A massless particle in a regularized Yukawa well: local-energy bounds for a nonlocal operator

In the continuum in three dimensions (ħ = c = 1), H = |p| + V(r), where |p| = √(−∇²) and V = −20(e^(−r) − e^(−3r))/r. Bound the lowest level E for ℓ = 0, ℓ = 1 and ℓ = 3. Gaps are relative to the binding energy.

Bounds are rounded outwards (lower ones down, upper ones up). Gaps come from the printed numbers.

Dividing out r^ℓ turns each sector into the radial problem in D = 3 + 2ℓ dimensions. The kernel of |p| is negative off the diagonal, so Barta's inequality survives: E ≥ inf L, with L = V + (|p|ψ)/ψ, for any positive ψ. Take ψ = z^h Q(z), with z = a²/(a² + r²), h = (D + 1)/2 and a polynomial Q. Since z^h is the Poisson kernel, |p| acts on it by a derivative in a, and further derivatives give |p|z^(h+j) = z^h Tⱼ(z)/a, with T₀ = 2hz − 1 and Tⱼ₊₁ = Tⱼ + [Tⱼ/2 − (1 − z)(hTⱼ + zTⱼ′)]/(h + j). For each number of terms, a is chosen anew and linear programs choose Q, which is rounded to integers, and interval arithmetic proves each infimum. The tables show L at a few radii, the Ritz upper bound from the same functions, and the gap between the two bounds.

For ℓ = 0, D = 3, and the recursion starts with T₀ = −1 + 4z, T₁ = −1/4 − 2z + 6z², T₂ = −1/8 − z/2 − 3z² + 8z³ and T₃ = −5/64 − z/4 − 3z²/4 − 4z³ + 10z⁴.
- a = 0.15 and Q = 1 give L = V + (−20 + 80z)/3 ≥ −24.2, tightest at r ≈ 0.23. This ψ has ⟨|p|⟩ = 10 and ⟨V⟩ ≈ −31.454.
- a = 0.2 and Q = 5 + 6z give L = V + (−65 + 80z + 360z²)/(2Q) ≥ −23.1, tightest at r ≈ 0.24.
- a = 0.15 and Q = 28 − 32z + 15z² give L = V + (−875 + 6740z − 9480z² + 4800z³)/(6Q) ≥ −22.09, tightest at r ≈ 0.12.
- a = 0.15 and Q = 24 − 22z + 3z² + 5z³ give L = V + (−6165 + 43920z − 46320z² + 1280z³ + 16000z⁴)/(48Q) ≥ −22.04, tightest at r ≈ 0.093 and 0.20.
- a = 0.15 and Q = 51 + 194z − 874z² + 1431z³ − 1102z⁴ + 334z⁵ give L ≥ −21.888, tightest at r ≈ 0.062 and 0.12.
terms | L(0.03) | L(0.08) | L(0.15) | L(0.3) | L(0.8) | lower | upper | gap | lower bound's time
1 | −18.7 | −20.0 | −23.1 | −23.6 | −14.7 | −24.2 | −21.45 | 13% | 7 ms
2 | −21.2 | −20.8 | −22.2 | −22.7 | −14.5 | −23.1 | −21.74 | 6.2% | 0.1 s
3 | −21.04 | −21.92 | −22.07 | −21.29 | −13.03 | −22.09 | −21.746 | 1.6% | 0.1 s
4 | −21.00 | −21.99 | −21.95 | −21.44 | −13.20 | −22.04 | −21.768 | 1.2% | 0.2 s
6 | −21.419 | −21.845 | −21.851 | −21.785 | −15.01 | −21.888 | −21.7870 | 0.46% | 0.2 s
With up to eight terms Ritz reaches −21.7881, which leaves a gap of 0.46% of the binding energy, itself about 21.8.

For ℓ = 1, D = 5, and the recursion starts with T₀ = −1 + 6z, T₁ = −1/6 − 2z + 8z², T₂ = −1/16 − 3z/8 − 3z² + 10z³ and T₃ = −1/32 − 3z/20 − 3z²/5 − 4z³ + 12z⁴.
- a = 0.2 and Q = 1 give L = V + (−5 + 30z) ≥ −18.1, tightest at r ≈ 0.30. This ψ has ⟨|p|⟩ = 25/2 and ⟨V⟩ ≈ −28.379.
- a = 0.2 and Q = 3 − z give L = V + (−85 + 600z − 240z²)/(6Q) ≥ −17.6, tightest at r ≈ 0.30.
- a = 0.2 and Q = 59 − 81z + 40z² give L = V + (−240 + 2505z − 3840z² + 2000z³)/Q ≥ −16.41, tightest at r ≈ 0 and 0.25.
- a = 0.2 and Q = 79 + 301z − 1475z² + 2474z³ − 1925z⁴ + 587z⁵ give L ≥ −16.281, tightest at r ≈ 0.17 and 0.31.
- With four terms the search removed under 15% of the error, so no bound is listed.
terms | L(0.04) | L(0.12) | L(0.25) | L(0.5) | L(1.2) | lower | upper | gap | lower bound's time
1 | −13.1 | −14.5 | −17.8 | −16.2 | −8.8 | −18.1 | −15.87 | 14% | 6 ms
2 | −14.9 | −14.9 | −17.3 | −15.7 | −8.4 | −17.6 | −16.19 | 8.7% | 0.1 s
3 | −15.03 | −16.31 | −16.40 | −14.56 | −7.64 | −16.41 | −16.195 | 1.3% | 0.1 s
6 | −15.614 | −16.233 | −16.246 | −15.373 | −9.07 | −16.281 | −16.2181 | 0.39% | 0.2 s
With up to eight terms Ritz reaches −16.2186, which leaves a gap of 0.39% of the binding energy, itself about 16.2.

For ℓ = 3, D = 9, and the recursion starts with T₀ = −1 + 10z, T₁ = −1/10 − 2z + 12z², T₂ = −1/40 − z/4 − 3z² + 14z³ and T₃ = −1/112 − z/14 − 3z²/7 − 4z³ + 16z⁴.
- a = 0.3 and Q = 1 give L = V + (−10 + 100z)/3 ≥ −10, tightest at r ≈ 0 and 0.46. This ψ has ⟨|p|⟩ = 15 and ⟨V⟩ ≈ −23.384.
- a = 0.3 and Q = 16 − 27z + 15z² give L = V + (−547 + 8410z − 14760z² + 8400z³)/(12Q) ≥ −8.734, tightest at r ≈ 0.24 and 0.39.
- a = 0.3 and Q = 49 + 172z − 1007z² + 1843z³ − 1535z⁴ + 498z⁵ give L ≥ −8.678, tightest at r ≈ 0.27 and 0.45.
- With two or four terms the search removed under 15% of the error, so no bound is listed.
terms | L(0.06) | L(0.2) | L(0.4) | L(0.8) | L(2) | lower | upper | gap | lower bound's time
1 | −6.78 | −7.25 | −9.79 | −8.19 | −3.93 | −10 | −8.384 | 19% | 6 ms
3 | −6.475 | −8.679 | −8.733 | −7.148 | −3.324 | −8.734 | −8.6469 | 1.0% | 0.1 s
6 | −6.359 | −8.657 | −8.669 | −7.710 | −4.122 | −8.678 | −8.6518 | 0.30% | 0.3 s
With up to eight terms Ritz reaches −8.6520, which leaves a gap of 0.30% of the binding energy, itself about 8.66.

The step from ℓ = 0 to ℓ = 1 is between 5.50 and 5.67.